Stretching zero-point energy of FBS

Consider the 2 bonds of FBS, leaving out all other motion: 1 is B–F (1.282 Å, a = 2.1 Å⁻¹); 2 is B–S (1.611 Å, a = 1.69 Å⁻¹). With Δrᵢ a bond's extension and aᵢ its Morse parameter, let xᵢ = aᵢΔrᵢ ∈ ℝ, pᵢ = −i∂/∂xᵢ and yᵢ = 1 − exp(−xᵢ). Wilson's kinetic matrix and B3LYP/def2-TZVPP force constants, rounded and without couplings under 0.4%, give symmetric matrices g and f. In cm⁻¹, H = p·gp + y·fy, with

p·gp = 10.67p₁² + 5.879p₂² − 10.87p₁p₂,
y·fy = 47940y₁² + 61660y₂² + 6525y₁y₂.

Bound its lowest eigenvalue E. All claims are about this model, not about experiment.

Bounds, including any figure marked "at least" or "at most", are rounded outwards (lower ones down, upper ones up); within lower bounds, ε and d·η/2 are rounded up, and the bonds' energies down, while the full N is shrunk slightly. The percentages below come from the printed numbers.

Uncoupled, each bond would be a Morse oscillator with energy √(gᵢᵢfᵢᵢ) − gᵢᵢ/4, in all 712.539 + 600.609 = 1313.148. Since |2gᵢⱼpᵢpⱼ| ≤ ε(gᵢᵢpᵢ² + gⱼⱼpⱼ²) for ε = |gᵢⱼ|/√(gᵢᵢgⱼⱼ), and likewise for f, paying for the cross terms leaves the shares (0.313, 0.313) of the gᵢᵢ and (0.939, 0.939) of the fᵢᵢ. So E ≥ 386.9 + 325.94 = 712.84, and with one quantum in bond 2 the next level is at least 1361.97.

Completing a square with any vector field F(x) gives p·gp ≥ div F − F·g⁻¹F. Take F = N(y − η) for a matrix N with diagonal d, so that div F = Σdᵢ(1 − yᵢ), and put η = f⁻¹d/2. What remains is a quadratic form, and

E ≥ tr N − d·η/2 whenever f − Nᵀg⁻¹N ⪰ 0.

For N = diag(427.9, 333) that matrix has the pivots 15500, 32.5, and E ≥ 760.9 − 1.34. The choice N = √(gf) makes the matrix vanish. Its trace is half the sum of the harmonic frequencies 748.1, 1671.7, which before their rounding is at least 1209.90. It has d = (666.54, 543.37) and η = (0.00668, 0.00405), whose unrounded values give d·η/2 ≤ 3.33. A rounded version that passes the test exactly is N = [666.53, −248.21; −199.5, 543.36], which gives 1206.56.

From above, take the product of exp(−bᵢ(1 − mᵢ)xᵢ + bᵢyᵢ), with b = (67.03, 102.4) and means ⟨y⟩ = m = (0.00715, 0.0045). Its energy is 654.70 (kinetic) + 654.76 (variances) + 3.91 (m·fm). Ritz's method multiplies it by polynomials in y. Each distance below is to the best opposite bound, 1206.830 or 1206.850, relative to the anharmonic correction 3.33.

method | bound | distance | time
N diagonal | ≥ 759.56 | 13400% | 20 ms
N full (4 entries) | ≥ 1206.57 | 8.4% | 2 ms
degree 0 (1 function) | ≤ 1313.4 | 3200% | 10 ms
degree 2 (6 functions) | ≤ 1218.0 | 335% | 10 ms
degree 4 (15 functions) | ≤ 1208.3 | 44% | 10 ms
degree 6 (28 functions) | ≤ 1207.05 | 6.6% | 20 ms
degree 8 (45 functions) | ≤ 1206.877 | 1.4% | 10 ms
degree 12 (91 functions) | ≤ 1206.850 | 0.60% | 20 ms

Temple's inequality, with the variance 2.966 at degree 12 and the next level's bound 1361.97, gives E ≥ 1206.830. That beats the full N. So 1206.830 ≤ E ≤ 1206.850 for FBS, and the uncoupled value is too high by at least 100.

Relative to the diagonal, bonds 1 and 2 are coupled by −0.686 in g and 0.060 in f, and their y's have correlation −0.419 in the Ritz state. Ignoring it costs at most 450 from below (N diagonal) and at most 110 from above (a product).

Gaps and ratios use the printed bounds unless stated. Intermediate decimals and uncertified values are each rounded from full precision. The final lower bound is from Temple's inequality. The rounded N that is printed proves less.